A ring of 18 squares around 1/2 of a flux quantum

· A B C ·
D E F G ·
H I ○ J ·
K L M N O
· P Q R ·

A flux f = 1/2 threads the hole ○, and the lettered unit squares are field-free, with Neumann walls. Bound the lowest eigenvalue λ₁ of the continuum magnetic Laplacian.

Bounds, including those on the difference between two levels, are rounded outwards (lower ones down, upper ones up). Gaps and that difference come from the printed bounds.

For an upper bound, let ψ have constant modulus, and let its phase change only across the strips from the hole to the outside: J of length 1; BF, HI and MQ of length 2. They add like resistors, to Σ1/length = 5/2, so λ₁ ≤ π²/(18×5/2) ≤ 0.220.

From below, split ψ into its means on the squares and a remainder, which costs at least π². That gives 1/λ₁ ≤ 1/a + 1/π², where a is the lowest level of the squares' graph Laplacian, with the phase π on LM and PQ. Less 0.0717, that matrix has these Gaussian pivots:

square | neighbours | diagonal | pivot
A | B E | 1.9283 | 1.928
B | A C F | 2.9283 | 2.410
C | B G | 1.9283 | 1.513
D | E H | 1.9283 | 1.928
E | A D F I | 3.9283 | 2.749
F | B E G | 2.9283 | 1.809
G | C F J | 2.9283 | 1.267
H | D I K | 2.9283 | 2.247
I | E H L | 2.9283 | 1.554
J | G N | 1.9283 | 1.021
K | H L | 1.9283 | 1.213
L | I K M P | 3.9283 | 1.523
M | L N Q | 2.9283 | 2.272
N | J M O R | 3.9283 | 2.542
O | N | 0.9283 | 0.535
P | L Q | 1.9283 | 1.067
Q | M P R | 2.9283 | 0.943
R | N Q | 1.9283 | 0.0010

All 18 are positive, so a > 0.0717 and λ₁ ≥ 0.0711. On Crouzeix–Raviart triangles of diameter h:

h | edges | Liu's bound | linear Ritz | gap/Ritz | time
1 | 120 | 0.078 | 0.102 | 24% | 20 ms
1/2 | 456 | 0.0839 | 0.0932 | 10% | 40 ms
1/4 | 1776 | 0.0865 | 0.0902 | 4.1% | 70 ms
1/8 | 7008 | 0.0875 | 0.0891 | 1.8% | 0.3 s

Given Liu's bound on a higher level, Lehmann–Goerisch with quartic elements encloses two.

f | graph bound | given | λ₁ | λ₂ | strips' bound
1/16 | 0.00141 | λ₃ ≥ 0.489 | 0.001752 to 0.001753 | 0.3158 to 0.3159 | π²/2880 ≤ 0.00343
1/8 | 0.00567 | λ₃ ≥ 0.513 | 0.006987 to 0.006989 | 0.2928 to 0.2930 | π²/720 ≤ 0.0138
1/4 | 0.0223 | λ₃ ≥ 0.575 | 0.02753 to 0.02754 | 0.2324 to 0.2325 | π²/180 ≤ 0.0549
3/8 | 0.0484 | λ₃ ≥ 0.631 | 0.05979 to 0.05980 | 0.1720 to 0.1721 | π²/80 ≤ 0.124
7/16 | 0.0629 | λ₃ ≥ 0.648 | 0.07784 to 0.07785 | 0.1466 to 0.1467 | 49π²/2880 ≤ 0.168
1/2 | 0.0711 | λ₃ ≥ 0.655 | 0.08826 to 0.08828 | 0.1337 to 0.1338 | π²/45 ≤ 0.220

At f = 1/2 they avoid crossing by 0.0454 to 0.0456, and the lower quartic state has these probabilities, in percent and uncertified:

  · 6.1 4.4 3.0   ·
8.6 6.9 3.8 1.4   ·
9.1 8.0   ○ 0.4   ·
9.3 8.1 5.6 3.1 2.9
  · 7.9 6.4 5.0   ·